One electron on the bare nuclei of CH₃FOS (SMILES OC(F)S)

The 7 nuclei of CH₃FOS are fixed by this idealized Z-matrix, in bohr and degrees:
O1
C2 O1 2.65
F3 C2 2.55 O1 105
S4 C2 3.4 O1 111 F3 −120
H5 O1 1.85 C2 102 F3 30
H6 C2 2.05 O1 110 H5 150
H7 S4 2.55 C2 95 O1 −55
One nonrelativistic electron in ℝ³ has H = −½Δ − Σ Zᵢ/rᵢ in atomic units. We enclose the deepest levels of this ion, CH₃FOS⁴¹⁺.

Bounds are rounded outwards (lower ones down, upper ones up). Percentages come from the printed numbers.

Near a nucleus Z, the other 6 attract by Φ + U₁ + U₂ + …, where the multipole Uₗ has the angular mean square (Mₗrˡ)²/(2l+1), so M₁ is the field. Its 1s level should be near e = −Z²/2 − Φ. Distances are shown rounded, but all sums use them unrounded.
F3: Φ = 8/4.13 + 6/2.55 + 16/4.93 + 1/3.91 + 1/3.81 + 1/6.68 ≈ 8.207, so e ≈ −48.707. The fields, 0.92 from C2, 0.66 from S4, 0.47 from O1, 0.069 from H6 and 2 more, combine to M₁ = 1.94; M₂ = 0.484 and M₃ = 0.144.
S4: Φ = 8/5.004 + 6/3.4 + 9/4.93 + 1/5.61 + 1/4.49 + 1/2.55 ≈ 5.983, so e ≈ −133.983. The fields, 0.52 from C2, 0.37 from F3, 0.32 from O1, 0.15 from H7 and 2 more, combine to M₁ = 1.19; M₂ = 0.237 and M₃ = 0.065.

Cutting space into disjoint balls and their exterior, with Neumann conditions, lowers every level. For a nucleus alone in a ball of radius d, the slopes of hydrogen's regular s and p solutions at Zd give floors, in units of Z²: S (d = 0.9) has its first two levels above −0.501×256 and −0.127×256; F (d = 1.1) has its first two levels above −0.501×81 and −0.142×81; O (d = 0.6) has no level under −0.509×64; C (d = 0.7) has no level under −0.522×36; H (d = 0.5) has no level under −3.056. In O1's ball the others attract by at most Σ Z/(distance − 0.6) ≈ 6/2.05 + 9/3.53 + 16/4.40 + 1/1.25 + 1/3.27 + 1/4.53, which rounds up to 10.5. The exterior's potential is harmonic, so it is lowest on some ball's surface. For each ball, here are that attraction, the floors under its first two levels, and the floor under the potential on its surface.
ball | others | first | second | surface
O1 | 10.5 | −43.1 | – | −23.9
C2 | 16.3 | −35.1 | – | −24.9
F3 | 11.9 | −52.5 | −23.5 | −20.1
S4 | 7.7 | −136.0 | −40.3 | −25.5
H5 (the worst H) | 14.1 | −17.2 | – | −16.1
So at most 2 levels lie under ρ = −43.1, set by O1's first level, and the ground energy is at least −136, against −882 for the united atom. The balls tried give no ρ a full hartree above the 1s levels of C and O, so those aren't enclosed.

With that count, Temple's lower bound lies about σ²/(−43.1 − e) under the energy of a trial function with variance σ². A plain 1s has σ² ≈ M₁²/Z² + 9M₂²/2Z⁴ + 45M₃²/Z⁶. The factor 1 + Σ Uₗ(1/(lZ²) + r/((l+1)Z)), over l ≤ L, cancels those multipoles and gains about 9M₁²/4Z⁴ + 15M₂²/2Z⁶ + 525M₃²/8Z⁸.
F3: σ² ≈ 1.94²/81 + 0.484²/1458 + 0.144²/11810 ≈ 0.047, and with every remainder bounded it is at most 0.047, costing 0.047/5.61 = 0.0084. Polarizing gains 0.0013 + 3.3×10⁻⁶ + 3.2×10⁻⁸, and leaves σ² ≤ 0.00024, 1.6×10⁻⁵, 1.3×10⁻⁵ for L = 1, 2, 3.
S4: σ² ≈ 1.19²/256 + 0.237²/14564 + 0.065²/372827 ≈ 0.0055, and with every remainder bounded it is at most 0.0056, costing 0.0056/90.9 = 6.2×10⁻⁵. Polarizing gains 4.9×10⁻⁵ + 2.5×10⁻⁸ + 6.5×10⁻¹¹, and leaves σ² ≤ 4.3×10⁻⁶, 3.0×10⁻⁸, 1.8×10⁻⁸ for L = 1, 2, 3.

Lehmann's method treats the 2 functions together: if (H−λ)(H−ρ) is negative on the span of m of them, m levels lie between λ and ρ. Terms between sites are bounded by Cauchy–Schwarz. This and Ritz's upper bounds take 0.2 s of interval arithmetic. The table has each level's enclosure without polarization, its widths before rounding as L grows, and the best enclosure.
level | near | L=0 | widths at L=1, 2, 3 | best | width/Φ
1 | S4 | [−133.983430, −133.983368] | 5×10⁻⁸, 3×10⁻¹⁰, 2×10⁻¹⁰ | [−133.983417505, −133.983417504] | 2×10⁻⁸%
2 | F3 | [−48.7159, −48.7074] | 4×10⁻⁵, 2×10⁻⁶, 2×10⁻⁶ | [−48.708759, −48.708756] | 4×10⁻⁵%

To more digits F3's e is in [−48.7074554, −48.7074553], so level 2 lies between 0.00130 and 0.00131 below it. The balls' −136 was 1.5% too low.